Casimir bounds for spins 1/2 on a polyhedron of 6 triangles, 2 pentagons and 2 hexagons

All 12 sites have spin s = 1/2. H = Σ J Sᵢ·Sⱼ over 20 bonds:
J = 1 on the path 1–2–…–12, 1–4, 1–7, 2–4, 3–5, 4–10, 6–11, 8–10, 9–12, 10–12
Bound E₀, the lowest of its 4096 energies, by splitting H into solvable pieces.

Bounds are rounded outwards (lower ones down, upper ones up). Gaps, the slack and its shares come from the printed numbers.

If H is a sum of pieces, E₀ is at least the sum of their lowest eigenvalues. S(A) sums the spins on the sites A, so S(A)² = Σ s(s+1) + 2Σ Sᵢ·Sⱼ. Two such spins of sizes a and b, coupled to c (written a ⊗ b → c), have S(A)·S(B) = [c(c+1) − a(a+1) − b(b+1)]/2. Images are under the 4 symmetries generated by (1 5)(2 3)(6 7)(8 11)(9 12) and (1 8)(2 9)(3 12)(4 10)(5 11).

Minimizing each bond, E₀ ≥ −20×(1/2)×(1/2 + 1) = −15. That would need S₄·S(1,2,3,5,10) = −5×0.75 = −3.75, below its minimum −1.75.

A star is a site with some of its neighbours. A linear program shares the couplings among stars:
  0.5 S₄·S(1,2,3,5,10) ≥ −0.5×(1/2)×(5/2 + 1) = −0.875; likewise S₁₀·S(4,8,9,11,12)
  0.5 S₁·S(2,4,7) ≥ −0.5×(1/2)×(3/2 + 1) = −0.625; likewise S₅·S(3,4,6), S₈·S(7,9,10) and S₁₁·S(6,10,12)
  0.5 S₂·S(1,3,4) ≥ −0.5×(1/2)×(3/2 + 1) = −0.625; likewise S₃·S(2,4,5), S₉·S(8,10,12) and S₁₂·S(9,10,11)
  0.5 S₆·S(5,7,11) ≥ −0.5×(1/2)×(3/2 + 1) = −0.625; likewise S₇·S(1,6,8)
Pairs in several pieces get their full J: 2×0.5 = 1 on 1–2, 1–4, 1–7, 2–3, 2–4, 4–10, 6–7 (and pairs equivalent by symmetry). So E₀ ≥ −2×0.875 − 4×0.625 − 4×0.625 − 2×0.625 = −8. No weights do better: ⟨Sᵢ·Sⱼ⟩ = −0.75 on 1–2, 3–5, 4–10, 6–7, 8–9, 11–12; −0.25 on 1–4, 1–7, 2–3, 2–4, 3–4, 4–5, 5–6, 6–11, 7–8, 8–10, 9–10, 9–12, 10–11, 10–12 obeys all such inequalities at this energy. But it makes S(1,2,4)² = 2.25 + 2×(−0.75 − 2×0.25) = −0.25, below its minimum 0.75.

Adding triangles:
  (1/6) S₄·S(1,5,10) ≥ −(1/6)×(1/2)×(3/2 + 1) = −5/24; likewise S₁₀·S(4,8,11)
  (1/2) S₆·S(5,7,11) ≥ −(1/2)×(1/2)×(3/2 + 1) = −5/8; likewise S₇·S(1,6,8)
  (1/3) S(1,2,4)² ≥ (1/3)×(1/2)×(3/2) = 1/4; likewise S(3,4,5)², S(8,9,10)² and S(10,11,12)²
  (1/3) S₂·S(1,3) ≥ −(1/3)×(1/2)×(1 + 1) = −1/3; likewise S₃·S(2,5), S₉·S(8,12) and S₁₂·S(9,11)
  (1/6) S(2,3,4)² ≥ (1/6)×(1/2)×(3/2) = 1/8; likewise S(9,10,12)²
  (1/6) S₄·S(1,10) ≥ −(1/6)×(1/2)×(1 + 1) = −1/6; likewise S₄·S(5,10), S₁₀·S(4,8) and S₁₀·S(4,11)
  (1/2) S₆·S(5,11) ≥ −(1/2)×(1/2)×(1 + 1) = −1/2; likewise S₇·S(1,8)
Pairs in several pieces get their full J: 2/3 + 1/3 = 1 on 1–2, 2–4; 2/3 + 2×1/6 = 1 on 1–4; 2×1/2 = 1 on 1–7, 6–7; 3×1/3 = 1 on 2–3; 6×1/6 = 1 on 4–10 (and pairs equivalent by symmetry). Subtract the squares' s(s+1) terms, 5×(3/4) = 15/4. So E₀ ≥ −2×5/24 − 2×5/8 + 4×1/4 − 4×1/3 + 2×1/8 − 4×1/6 − 2×1/2 − 15/4 = −43/6. Bicliques such as S(1,3)·S(2,4) gain nothing.

Any state's mean energy bounds E₀ from above. A collinear state with 2, 4, 5, 7, 9, 11 down frustrates 2–4, 4–5, 8–10, 10–12 and gives −16×0.25 + 4×0.25 = −3. In a coupled state Sᵢ acts as gᵢS(A) (projection theorem), with g = 1 at first. Joining A to B adds the energy K times the product S(A)·S(B), where K = Σ J gᵢgⱼ over the bonds between them:
  Align S(2,7) to 1: g = 1/2.
  Align S(8,12) to 1: g = 1/2.
  S(8,12) with S₉, 1 ⊗ 1/2 → 1/2: product (0.75 − 2 − 0.75)/2 = −1, K = 2×1×(1/2) = 1, energy −1; g scales by (2 − 1)/0.75 = 4/3 and −1/3.
  S₄ with S(8,9,12), 1/2 ⊗ 1/2 → 1: product (2 − 0.75 − 0.75)/2 = 0.25, K = 0, energy 0; g scales by 1/2 and 1/2.
  S(4,8,9,12) with S₁₀, 1 ⊗ 1/2 → 1/2: product (0.75 − 2 − 0.75)/2 = −1, K = 1×(1/2) + 2×1×(1/3) + 1×(−1/6) = 1, energy −1; g scales by (2 − 1)/0.75 = 4/3 and −1/3.
  S₁ with S(2,7), 1/2 ⊗ 1 → 1/2: product (0.75 − 0.75 − 2)/2 = −1, K = 2×1×(1/2) = 1, energy −1; g scales by (0.75 − 1)/0.75 = −1/3 and 4/3.
  S(4,8,9,10,12) with S₆, 1/2 ⊗ 1/2 → 1: product (2 − 0.75 − 0.75)/2 = 0.25, K = 0, energy 0; g scales by 1/2 and 1/2.
  S(1,2,7) with S₅, 1/2 ⊗ 1/2 → 1: product (2 − 0.75 − 0.75)/2 = 0.25, K = 0, energy 0; g scales by 1/2 and 1/2.
  S(1,2,5,7) with S₃, 1 ⊗ 1/2 → 1/2: product (0.75 − 2 − 0.75)/2 = −1, K = 1×(1/3) + 1×(1/2) = 5/6, energy −5/6; g scales by (2 − 1)/0.75 = 4/3 and −1/3.
  S(4,6,8,9,10,12) with S₁₁, 1 ⊗ 1/2 → 1/2: product (0.75 − 2 − 0.75)/2 = −1, K = 1×(1/2) + 1×(−1/6) + 1×(2/9) = 5/9, energy −5/9; g scales by (2 − 1)/0.75 = 4/3 and −1/3.
  S(1,2,3,5,7) with S(4,6,8…12), 1/2 ⊗ 1/2 → 0: product (0 − 0.75 − 0.75)/2 = −0.75, K = 1×(−2/9)×(4/9) + 1×(4/9)×(4/9) + 1×(−1/3)×(4/9) + 2×1×(4/9)×(2/3) + 1×(2/3)×(2/3) + 1×(8/27)×(4/9) = 272/243, energy −68/81.
So E₀ ≤ −3×1 − 5/6 − 5/9 − 68/81 = −847/162, with S = 0.

method | certified E₀ | relative gap to −5.7487
20 bonds | ≥ −15.0000 | 161%
+ 92 stars | ≥ −8.0000 | 39%
+ 6 triangles | ≥ −7.1667 | 25%
+ 4 bicliques | ≥ −7.1667 | 25%
+ mixtures of S(A)², S(B)², S(A)·S(B) on pairs, ≤ 6 connected sites, stars or bicliques (0.1 s) | ≥ −6.5516 | 14%
SDP, ⟨O†O⟩ ≥ 0 for O linear in the spins (21 moments, <0.1 s) | ≥ −9.8867 | 72%
SDP, O quadratic (421 moments, 0.3 s) | ≥ −5.9018 | 2.7%
collinear | ≤ −3.0000 | 48%
coupled | ≤ −5.2283 | 9.1%
diagonalization (blocks ≤ 297, <0.1 s) | −5.7488 to −5.7487 | 0

Uncertified ⟨Sᵢ·Sⱼ⟩, averaged over images, in the ground state (coupled state in brackets): −0.408 (−0.431) on 1–2, −0.113 (−0.079) on 1–4, −0.406 (−0.358) on 1–7, −0.445 (−0.417) on 2–3, −0.069 (−0.051) on 2–4, −0.574 (−0.500) on 4–10, −0.303 (−0.222) on 6–7. The last split's slack, −5.7487 + 7.1667 = 1.418, divides among its pieces by how far their means in that state (from unrounded correlations) exceed their minima:
piece | mean | minimum | share with images
(1/3) S(1,2,4)² | 0.357 | 0.25 | 30%
(1/6) S₄·S(1,10) | −0.115 | −1/6 | 15%
(1/3) S₂·S(1,3) | −0.284 | −1/3 | 14%
0.5 S₆·S(5,11) | −0.406 | −0.5 | 13%
(1/6) S₄·S(1,5,10) | −0.133 | −5/24 | 11%
0.5 S₆·S(5,7,11) | −0.557 | −0.625 | 10%
(1/6) S(2,3,4)² | 0.181 | 0.125 | 8%
Rounding makes the shares total 101%.

Diagonalization finds S = 0 for the ground state. It puts other total spins, led by 1, above −5.3158, so at least 0.4329 higher.